Second-order bounds on the occupation of 2πu in HgH₂

HgH₂ is linear, in the order H–Hg–H along z. It has Hg–H = 1.66 Å. Ĥ is the Coulomb Hamiltonian of 4 electrons (18 more are frozen) in 22 orbitals: 3σg² 2σu² of Hartree–Fock (RHF) in def2-TZVP (whose core potential replaces a further 60 electrons, not counted in the labels), and the span of their 20 most occupied MP2 natural virtuals. Its rounded integrals define a finite-basis problem, not the continuum one. Energies are in Eh, with totals counted from E(RHF) = −153.650 Eh. The lowest Fock levels are 3σg −0.462, 2σu −0.396, 2πu 0.131, 4σg 0.240, 5σg 0.413 and 3σu 0.422. Percentages are uncertified weights of vectors in excitations i → a of the RHF determinant (only the largest are listed).

ψ is the lowest of 2743 ¹Ag states (in D₂h), and A is the occupation of 2πu, the number of electrons in that shell. Operators are projected on these states. Enclose ⟨A⟩ in ψ with a width quadratic in the error of the trial states φ: the normalized Møller–Plesset wavefunctions through a given order. A sharp floor under the second level may be used. Bounds are rounded outwards. Widths are taken from the printed bounds; other table entries, intermediate steps and diagnostics use unrounded values.

As exceptions, shares of the width and ratios quoted in the text come from the printed numbers. The bound s on the sine of φ's angle to ψ is rounded up.

The one-electron matrix of A has the rounded eigenvalues 0 (×20), 1 (×2). Filling the unrounded ones from either end with 2 pairs gives A₋ = 0 ≤ A ≤ A₊ = 4. The second ¹Ag level (82% 3σg → 4σg), rounded down, is β = 0.358. A verified Cholesky factorization of Ĥ − β plus a rank-one term proves that only ψ lies below it (this step needs the whole matrix, and is not timed below). Let E and a be the means in φ, r = (Ĥ − E)φ, σ = ‖r‖ and f = (A − a)φ. By Temple and Eckart, the sine of φ's angle to ψ is at most s = σ/√(σ² + (β − E)²).

For x ⊥ φ, subtracting [Ĥ, |x⟩⟨φ| − |φ⟩⟨x|] from A leaves ⟨A⟩ unchanged since ψ is an eigenstate (the hypervirial theorem). In φ, the mean becomes a′ = a − 2⟨r, x⟩ and the spread ρ = ‖f − Kx‖, where K is Ĥ − E projected off φ. Splitting ψ along and across φ then puts ⟨A⟩ between a′ ∓ 2sρ + s²(A∓ − a′ ∓ 2σ‖x‖), and solving Kx ≈ f removes the term linear in s.

Order 3 has E = −0.0485 and σ = 0.01239, so s = 0.01239/√(0.01239² + 0.4065²) ≈ 0.0305. It has a = 0.01887, ‖f‖ = 0.1805 and ⟨r, f⟩ = −0.000675. On f, K has mean 0.84018 and root mean square 0.88276, so the best multiple is x = (0.84018/0.88276²) f = 1.08 f, with ρ = 0.1805×√(1 − (0.84018/0.88276)²) ≈ 0.0554. With x minimizing ρ among m vectors f, Kf, …:
m | ms | ρ | ‖x‖ | a′ | 2sρ | lower | upper
0 | – | 0.181 | 0 | 0.01887 | 0.0110 | 0.007 | 0.034
1 | 31 | 0.0554 | 0.195 | 0.02033 | 0.00338 | 0.016 | 0.028
2 | 54 | 0.0239 | 0.223 | 0.02068 | 0.00146 | 0.0192 | 0.0259
4 | 85 | 0.00963 | 0.233 | 0.02085 | 0.000587 | 0.0202 | 0.0252
8 | 130 | 0.00224 | 0.237 | 0.02097 | 0.000136 | 0.0208 | 0.0249
16 | 200 | 4.11×10⁻⁵ | 0.237 | 0.02100 | 2.50×10⁻⁶ | 0.0209 | 0.0248

At m = 8 the bounds are 0.02097 − 0.000136 − 0.000929×(0.021 + 0.0059) and 0.02097 + 0.000136 + 0.000929×(3.979 + 0.0059). The two terms in ρ are then 6.6% of the width, against 81% at m = 0. The last x is 86% 3σg² → 2πu² and 5.3% 3σg 2σu → 2πu 2πg, and its largest contributions to a′ − a are 0.0013 (3σg² → 2πu²), 0.00014 (3σg 2σu² → 2πu² 4σg) and 0.00014 (3σg² 2σu² → 2πu² 4σg²).

Diagonalization gives 0.021144, from which these errors are counted. Each row uses the first m within 15% of its best width, and the last column divides its width by 0.0211, the distance from RHF's 0 to the uncertified true 0.0211 (A₋ or A₊ marks a bound no better than that):
φ | dimension | σ | s | error of a | of the last a′ | width at m = 0 | m used | lower | upper | relative width
RHF | 1 | 0.297 | 0.638 | −0.021 | −0.021 | 1.7 | 0 | A₋ | 1.7 | 81
order 1 | 162 | 0.0733 | 0.180 | −0.011 | −0.0028 | 0.19 | 2 | A₋ | 0.16 | 7.6
order 2 | 2743 | 0.0282 | 0.0693 | −0.0050 | −0.00059 | 0.059 | 4 | 0.018 | 0.041 | 1.1
order 3 | 2743 | 0.0124 | 0.0305 | −0.0023 | −0.00015 | 0.027 | 8 | 0.0208 | 0.0249 | 0.19
order 4 | 2743 | 0.00588 | 0.0145 | −0.0011 | −3.8×10⁻⁵ | 0.013 | 16 | 0.02109 | 0.02195 | 0.041
order 6 | 2743 | 0.00148 | 0.00364 | −0.00027 | −2.6×10⁻⁶ | 0.0030 | 16 | 0.021140 | 0.021195 | 0.0026

For RHF the commutator gains less than 15%. From order 1 to order 6, s falls 49-fold, the plain width 63-fold and the corrected one 2900-fold. The largest changes of occupation from RHF are 3σg −0.034, 2σu −0.042, 2πu +0.021, 4σg +0.026 and 2πg +0.006 (uncertified).